A nuclear rotor with a frozen quasiparticle at spin 25/2: bounds from sums of squares

A rigid core with rotational constants a_k = 1, 2, 6 carries a fixed angular momentum j = (0, 0, 9/2). Its energy is Σ a_k (S_k − j_k)², less the constant 121.5. On the 26 states of S = 25/2, with [S_x, S_y] = iS_z,
H = S_x² + 2 S_y² + 6 S_z² − 54 S_z.
Bound the lowest eigenvalue E.

Bounds are rounded outwards (lower ones down, upper ones up). Gaps and percentages come from the printed numbers, unless stated otherwise.

A coherent state along the unit vector n has ⟨S_x²⟩ = 150 n_x² + 6.25, so ⟨H⟩ = 150 n_x² + 300 n_y² + 900 n_z² − 675 n_z + 56.25. At n = (√0.7975, 0, 0.45), E ≤ 54.38. At the unrounded minimum the curvatures of ⟨H⟩/S are 24.00 and 95.70, so harmonic fluctuations would lower its 54.375 by (√95.70 − √24.00)²/4, to 48.412 (uncertified). With m the projection on the unrounded best n, the states m = 23/2 and 21/2 lie 59.9 and 117 above m = 25/2, and |⟨25/2|H|21/2⟩| ≈ 25.9. Mixing m ≥ 21/2 gives E ≤ 48.768, m ≥ 17/2 gives E ≤ 47.978, m ≥ 9/2 gives E ≤ 47.748 and m ≥ −7/2 gives E ≤ 47.742.

Berezin–Lieb. H is an integral over coherent-state projectors, which resolve the identity, of a function found by S_x → 13.5 n_x and S_x² → 13.5·14 n_x² − 6.75. So E is at least that function's minimum on the sphere. The function is 189 n_x² + 378 n_y² + 1134 n_z² − 729 n_z − 60.75. Adding −189 (n² − 1) and completing squares, E ≥ −60.75 + 189 − 364.5²/945 ≥ −12.35.

Real squares. Adding −1 times the Casimir S_x² + S_y² + S_z² = 168.75 gives H − 168.75 = S_y² + 5 S_z² − 54 S_z. Completing each square, E ≥ 168.75 − 27²/5 ≥ 22.95. Equality would need the sharp values S_y = 0 and S_z = 5.4, against ΔS_x ΔS_y ≥ |⟨S_z⟩|/2 = 2.7. Complex squares A†A, with A linear in the spin, could also use the commutators, but here the best of them give only 23.00.

Diagonalization gives E ≤ 47.7408, which is about 6.63 below the best coherent state's 54.375. Gaps are shares of that 6.63. The harmonic estimate is too high by 10%. The best sums of squares of polynomials of degree d in the spin give these bounds, beside the (uncertified) moments of their dual solutions. Each row has its own certificate, which isn't printed.
d | operators | E ≥ | gap | ⟨S_x²⟩ | ⟨S_y²⟩ | ⟨S_z²⟩ | ⟨S_z⟩ | time
1 | 4 | 23.0022 | 373% | 139.56 | 0.05 | 29.13 | 5.40 | 20 ms
2 | 9 | 47.2718 | 7.1% | 122.82 | 13.59 | 32.34 | 5.50 | 70 ms
3 | 16 | 47.7210 | 0.30% | 123.10 | 12.97 | 32.68 | 5.51 | 0.2 s
4 | 25 | 47.7352 | 0.084% | 123.13 | 12.93 | 32.69 | 5.51 | 0.5 s
exact | – | 47.7407 | – | 123.14 | 12.90 | 32.71 | 5.51 | –

For other spins, with the linear terms multiplied by S/12.5, the energy, that scale and each method's gap are below. The row S = 25/2 uses the figures above, and the others unrounded ones.
S | E ≤ | scale | Berezin–Lieb | real squares | d = 1 | d = 2
3 | 8.86 | 2.07 | 789% | 254% | 252% | 36%
6 | 19.74 | 3.62 | 832% | 313% | 312% | 7.8%
25/2 | 47.75 | 6.63 | 906% | 374% | 373% | 7.1%
25 | 116.83 | 13.1 | 895% | 383% | 382% | 3.4%
50 | 317.65 | 26.0 | 888% | 387% | 386% | 1.7%